Proving the ground-state spin of a seven-site cluster with seven bonds as the repulsion varies

The seven sites have one orbital each, and the seven bonds are 1–2–3–4–5, 2–6, 2–7 and 3–5. The Hamiltonian is H = −t Σ hᵢⱼ + U Σ nᵢ↑nᵢ↓ + V Σ (nᵢ − 1)(nⱼ − 1), where hᵢⱼ = Σσ (c†ᵢσ cⱼσ + h.c.) hops along a bond. Here t = −1 and V = 1.5 on the bonds, so energies are in units of |t|.

E(S) is the finite model's lowest energy with four electrons and total spin S. Which spin is lowest at each point of 2 ≤ U ≤ 6?

Lower bounds are rounded down, intervals where the spin is proved are rounded inwards, and those that contain a crossing outwards. Percentages come from the printed intervals.

The one-electron levels are −2.107, −1, −0.788, 0 (twice), 1.526 and 2.369, so four free electrons close a shell below a gap of 0.212. Values on a grid prove nothing in between, but each E is a minimum of functions linear in U, and so is concave. It therefore lies above the chord through any two lower bounds, between their points, and below the straight line ⟨H(U)⟩ of any one trial state, whose slope is that state's number of doubly occupied sites. The lower bounds below come from verified Cholesky factorizations (the numbers of multiplets are 196 for S = 0 and 210 for S = 1; 0.2 s in all), and the lines from the lowest state at each point, rounded upwards.

U | E(0) ≥ | line above E(0) | E(1) ≥ | line above E(1) | other spins ≥
2 | −7.4679 | −9.73 + 1.1311U | −7.0087 | −8.4022 + 0.6968U | −3.1173
3.2 | −6.2842 | −9.0037 + 0.8499U | −6.2343 | −8.1221 + 0.59U | −3.1173
3.4 | −6.1183 | −8.8688 + 0.809U | −6.1183 | −8.0566 + 0.5702U | −3.1173
4 | −5.6671 | −8.4589 + 0.698U | −5.7946 | −7.8284 + 0.5085U | −3.1173
6 | −4.5677 | −7.0984 + 0.4218U | −4.9805 | −6.855 + 0.3125U | −3.1173

The lines above E(1) from U = 4 and 6 meet at U ≈ 4.9663, at a height of −5.3030. The nearest rival chord, under E(0), is at −5.1359 there and clears both ends too, so S = 1 on that whole interval. Between U = 3.2 and 3.4, the chord under E(1) minus the line −9.0037 + 0.8499U above E(0) goes from 0.04972 to −0.00426, which gives S = 0 from 3.2 up to 3.384. Between U = 4 and 3.4, the chord under E(0) minus the line −7.8284 + 0.5085U above E(1) goes from 0.1273 to −0.0188, which gives S = 1 from 4 down to 3.478. The points were chosen one at a time, each near the middle of a long stretch that was still open. Using every interval's chords and the lines from its two ends, they decide this much:

point added | proved | share of the range left open
2 and 6 | S = 0 on (2, 2.73); S = 1 on (5.01, 6) | 57%
4 | S = 0 on (2, 2.87); S = 1 on (3.68, 6) | 20%
3.2 | S = 0 on (2, 3.36); S = 1 on (3.48, 6) | 3.0%
3.4 | S = 0 on (2, 3.3995); S = 1 on (3.4021, 6) | 0.065%

The singlet and the triplet cross somewhere in 3.3995 ≤ U ≤ 3.4021. At U = 3.4 their lines' slopes are 0.809 and 0.5702, so raising U favours the triplet.